Anticommutation bounds for the Kitaev–Γ model on a ring of 9

With Pauli matrices X, Y, Z on 9 sites, H is the sum of
4XᵢXⱼ − YᵢZⱼ − ZᵢYⱼ on i–j = 1–9, 3–4, 5–6, 7–8
4YᵢYⱼ − XᵢZⱼ − ZᵢXⱼ on i–j = 1–2, 6–7
4ZᵢZⱼ − XᵢYⱼ − YᵢXⱼ on i–j = 2–3, 4–5, 8–9
Bound its lowest eigenvalue E₀.

Bounds, including those on the stars' eigenvalues, are rounded outwards (lower ones down, upper ones up). Percentages come from the printed bounds.

The 27 terms alone give E₀ ≥ −9×4 − 18×1 = −54. If strings P anticommute in pairs, (Σ cP)² = Σ c². Split H into such groups, and add up their minima:
  4X₁X₉ + 4Z₈Z₉ ≥ −√32
  −Y₁Z₉ − X₈Y₉ ≥ −√2
  −Z₁Y₉ − X₁Z₂ ≥ −√2
  4X₃X₄ + 4Z₂Z₃ ≥ −√32
  −Y₃Z₄ − Y₂X₃ ≥ −√2
  −Z₃Y₄ − X₄Y₅ ≥ −√2
  4X₅X₆ + 4Z₄Z₅ ≥ −√32
  −Y₅Z₆ − Y₄X₅ ≥ −√2
  −Z₅Y₆ − X₆Z₇ ≥ −√2
  4X₇X₈ + 4Y₆Y₇ ≥ −√32
  −Y₇Z₈ − Y₈X₉ ≥ −√2
  −Z₇Y₈ − Z₆X₇ ≥ −√2
  4Y₁Y₂ − X₂Y₃ ≥ −√17
  −Z₁X₂ ≥ −1
So E₀ ≥ −4×√32 − 8×√2 − √17 − 1 ≥ −39.065.

Halving some terms between two groups does better:
  2X₁X₉ + 2Y₁Y₂ ≥ −√8
  2X₁X₉ + 2Z₈Z₉ ≥ −√8
  −Y₁Z₉ − Y₈X₉ ≥ −√2
  −Z₁Y₉ − X₁Z₂ ≥ −√2
  2X₃X₄ + 2Z₂Z₃ ≥ −√8
  2X₃X₄ + 2Z₄Z₅ ≥ −√8
  −Y₃Z₄ − X₄Y₅ ≥ −√2
  −Z₃Y₄ − X₂Y₃ ≥ −√2
  2X₅X₆ + 2Y₆Y₇ ≥ −√8
  2X₅X₆ + 2Z₄Z₅ ≥ −√8
  −Y₅Z₆ − Y₄X₅ ≥ −√2
  −Z₅Y₆ − Z₆X₇ ≥ −√2
  2X₇X₈ + 2Y₆Y₇ ≥ −√8
  2X₇X₈ + 2Z₈Z₉ ≥ −√8
  −Y₇Z₈ − X₆Z₇ ≥ −√2
  −Z₇Y₈ − X₈Y₉ ≥ −√2
  2Y₁Y₂ + 2Z₂Z₃ ≥ −√8
  −Z₁X₂ − Y₂X₃ ≥ −√2
So E₀ ≥ −9×√8 − 9×√2 ≥ −38.184.

Or split H into stars, each with half of each of one site's bonds. Their lowest eigenvalues are at least −3.071 for {1…9}, so E₀ ≥ −27.639.

From above, take a stabilizer state with Y₁Z₉ = Y₃Z₄ = Z₅Y₆ = Y₇Z₈ = +1 and Y₁Y₂ = Y₆Y₇ = Z₄Z₅ = Z₈Z₉ = −1. The other 19 terms average 0, as each anticommutes with one of these (X₁X₉ with Y₁Y₂, Z₁Y₉ with Y₁Y₂, X₃X₄ with Z₄Z₅, Z₃Y₄ with Z₄Z₅, X₅X₆ with Y₆Y₇, Y₅Z₆ with Y₆Y₇, X₇X₈ with Y₆Y₇, Z₇Y₈ with Y₆Y₇, …). So E₀ ≤ −4×4 − 4×1 = −20.

Diagonalization certifies −24.76450 ≤ E₀ ≤ −24.76449. Relative to that upper bound, the groups are 54% off, the stars 12% and the stabilizer state 19%. A moment bound minimizes ⟨H⟩ requiring only ⟨O†O⟩ ≥ 0, for O in the span of 1 and:
  the 27 single Paulis (180 moments after symmetry): E₀ ≥ −52.548, 112% off
  the 27 terms, knowing only which anticommute (Lovász): E₀ ≥ −37.586, 52% off
  the terms, with their true products (297 moments): E₀ ≥ −27.121, 9.5% off
  + all strings on a site or bond (1287 moments, 0.8 s): E₀ ≥ −26.379, 6.5% off
  + products of touching terms (3168 moments, 11 s): E₀ ≥ −25.220, 1.8% off

Uncertified means of each type of term:
term | Lovász | last relaxation | a ground state
XX | −0.696 | −0.582 | −0.536
YZ | 0.696 | 0.331 | 0.381
ZY | 0.696 | 0.010 | 0.013
YY | −0.696 | −0.712 | −0.731
XZ | 0.696 | 0.278 | 0.239
ZX | 0.696 | −0.120 | −0.102
ZZ | −0.696 | −0.664 | −0.656
XY | 0.696 | −0.106 | −0.089
YX | 0.696 | 0.297 | 0.295